Ternary alloy on the kagome bilayer: how to share the energy among clusters

The infinite kagome bilayer consists of the integer points (x, y, z) with z = 0 or 1, and x and y not both even, with metric R² = x² + xy + y² + z². Each site holds an atom X, Y or Z. An X or Y has the energy −μ, and a pair of them has V, labelled by its symmetry class and species. Z has no energy.

class | R² | example | pairs per site
1 | 1 | (1,0,0) to (0,1,0), Δz = 0 | 2
1′ | 1 | (1,0,0) to (1,0,1), Δz = ±1 | 1/2

Bound the ground-state energy per site, E₀, for (V₁_XX, V₁_YY, V₁_XY, V₁′_XX, V₁′_YY, V₁′_XY, μ_X, μ_Y) = (3, 2, 1, 3, 3, 2, 3, 4), (5, 5, −3, 1, 4, 2, 4, 8) and (5, 5, 4, −3, −3, 1, 12, 13).

With θ and P the fractions of sites and of ordered pairs that hold those species, the energy per site is E = 2V₁_XX P₁_XX + 2V₁_YY P₁_YY + 4V₁_XY P₁_XY + (1/2)V₁′_XX P₁′_XX + (1/2)V₁′_YY P₁′_YY + V₁′_XY P₁′_XY − μ_X θ_X − μ_Y θ_Y. If a cluster's energy ε averages to E over its symmetry images, then E₀ ≥ min ε. Equal shares divide each coefficient by the number of such terms in the cluster. Optimized shares, from a linear program, move weight between terms that are congruent under the lattice's symmetries. Consistent marginals also allow differences of congruent products that are not in H, which average to zero too. Every bound is checked exactly on all states. The clusters need not be nested, and a site's letter also stands for its value.

sites | cluster | terms in θ_X, θ_Y, P₁_XX, P₁_YY, P₁_XY, P₁′_XX, P₁′_YY, P₁′_XY | states up to symmetry
4 | a (1,0,0), b (0,1,0), c (1,0,1), d (0,1,1) | 4, 4, 2, 2, 4, 2, 2, 4 | 27
6 | a (1,0,0), b (0,1,0), c (1,1,0), d (1,0,1), e (0,1,1), f (1,1,1) | 6, 6, 6, 6, 12, 3, 3, 6 | 92
8 | a (0,−1,0), b (−1,0,0), c (1,0,0), d (0,1,0), e (0,−1,1), f (−1,0,1), g (1,0,1), k (0,1,1) | 8, 8, 4, 4, 8, 4, 4, 8 | 891

The 4-site cluster can be checked by hand. The table below lists its states up to symmetry, with their sums of the terms in θ_X, θ_Y, P₁_XX, P₁_YY, P₁_XY, P₁′_XX, P₁′_YY, P₁′_XY, and their energies.
For (3, 2, 1, 3, 3, 2, 3, 4), equal shares for (θ_X, θ_Y, P₁_XX, P₁_YY, P₁_XY, P₁′_XX, P₁′_YY, P₁′_XY) are (−3/4, −1, 3, 2, 1, 3/4, 3/4, 1/2), which gives ε₁ ≥ −2.
For (5, 5, −3, 1, 4, 2, 4, 8), equal shares are (−1, −2, 5, 5, −3, 1/4, 1, 1/2), which gives ε₂ ≥ −11.
For (5, 5, 4, −3, −3, 1, 12, 13), equal shares are (−3, −13/4, 5, 5, 4, −3/4, −3/4, 1/4), which gives ε₃ ≥ −29/4.

abcd | sums of its terms | 4ε₁ | 4ε₂ | 4ε₃
ZZZZ | 0, 0, 0, 0, 0, 0, 0, 0 | 0 | 0 | 0
ZZZX | 1, 0, 0, 0, 0, 0, 0, 0 | −3 | −4 | −12
ZZZY | 0, 1, 0, 0, 0, 0, 0, 0 | −4 | −8 | −13
ZZXX | 2, 0, 1, 0, 0, 0, 0, 0 | 6 | 12 | −4
ZZXY | 1, 1, 0, 0, 1, 0, 0, 0 | −3 | −24 | −9
ZZYY | 0, 2, 0, 1, 0, 0, 0, 0 | 0 | 4 | −6
ZXZX | 2, 0, 0, 0, 0, 1, 0, 0 | −3 | −7 | −27
ZXZY | 1, 1, 0, 0, 0, 0, 0, 1 | −5 | −10 | −24
ZXXZ | 2, 0, 0, 0, 0, 0, 0, 0 | −6 | −8 | −24
ZXXX | 3, 0, 1, 0, 0, 1, 0, 0 | 6 | 9 | −19
ZXXY | 2, 1, 0, 0, 1, 0, 0, 1 | −4 | −26 | −20
ZXYZ | 1, 1, 0, 0, 0, 0, 0, 0 | −7 | −12 | −25
ZXYX | 2, 1, 0, 0, 1, 1, 0, 0 | −3 | −27 | −24
ZXYY | 1, 2, 0, 1, 0, 0, 0, 1 | −1 | 2 | −17
ZYZY | 0, 2, 0, 0, 0, 0, 1, 0 | −5 | −12 | −29
ZYXX | 2, 1, 1, 0, 0, 0, 0, 1 | 4 | 6 | −16
ZYXY | 1, 2, 0, 0, 1, 0, 1, 0 | −4 | −28 | −25
ZYYZ | 0, 2, 0, 0, 0, 0, 0, 0 | −8 | −16 | −26
ZYYX | 1, 2, 0, 0, 1, 0, 0, 1 | −5 | −30 | −21
ZYYY | 0, 3, 0, 1, 0, 0, 1, 0 | −1 | 0 | −22
XXXX | 4, 0, 2, 0, 0, 2, 0, 0 | 18 | 26 | −14
XXXY | 3, 1, 1, 0, 1, 1, 0, 1 | 8 | −9 | −15
XXYY | 2, 2, 1, 1, 0, 0, 0, 2 | 10 | 20 | −8
XYXY | 2, 2, 0, 0, 2, 1, 1, 0 | 0 | −43 | −24
XYYX | 2, 2, 0, 0, 2, 0, 0, 2 | −2 | −44 | −16
XYYY | 1, 3, 0, 1, 1, 0, 1, 1 | 2 | −14 | −17
YYYY | 0, 4, 0, 2, 0, 0, 2, 0 | 6 | 16 | −18

For (3, 2, 1, 3, 3, 2, 3, 4), take species X at (1,1,0); species Y at (1,0,0), (0,1,1); otherwise species Z, with periods (2,0,0), (0,2,0) (6-site cell). Its moments (θ_X, θ_Y, P₁_XX, P₁_YY, P₁_XY, P₁′_XX, P₁′_YY, P₁′_XY) are (1/6, 1/3, 0, 0, 1/12, 0, 0, 0), so E₀ ≤ −3/2. The table gives a lowest state of each cluster under equal shares, and its lower bounds. Gaps, in brackets, are relative to the ordering energy (a uniformly random configuration’s energy minus this one’s), −2/9 + 3/2 = 23/18. Optimized shares and consistent marginals gain nothing on these clusters.

sites | lowest state | equal
4 | ZYYZ | −2 (39%)
6 | ZZYXYZ | −3/2
8 | ZYZYYZYZ | −2 (39%)

So E₀ = −3/2.

For (5, 5, −3, 1, 4, 2, 4, 8), take species Z at (1,0,0); species X at (0,1,0), (1,1,1); otherwise species Y, with periods (2,0,0), (0,2,0) (6-site cell). Its moments are (1/3, 1/2, 0, 1/6, 1/4, 0, 0, 1/3), so E₀ ≤ −6. Gaps, in brackets, are relative to the ordering energy, −47/18 + 6 = 61/18. Optimized shares and consistent marginals gain nothing on these clusters.

sites | lowest state | equal
4 | XYYX | −11 (148%)
6 | ZXYYYX | −6
8 | XYXYYXYX | −11 (148%)

So E₀ = −6.

For (5, 5, 4, −3, −3, 1, 12, 13), take species Y at (0,1,0), (0,1,1); species X at (1,0,0), (1,0,1); otherwise species Z, with periods (2,0,0), (0,2,0) (6-site cell). Its moments are (1/3, 1/3, 0, 0, 1/6, 1/3, 1/3, 0), so E₀ ≤ −20/3. Gaps, in brackets, are relative to the ordering energy, −41/9 + 20/3 = 19/9. Optimized shares and consistent marginals gain nothing on these clusters.

sites | lowest state | equal
4 | ZYZY | −29/4 (28%)
6 | ZXYZXY | −20/3
8 | ZYZYZYZY | −29/4 (28%)

So E₀ = −20/3.

The linear programs for the two largest clusters took 0.04 s on 6 sites and 0.2 s on 8 sites.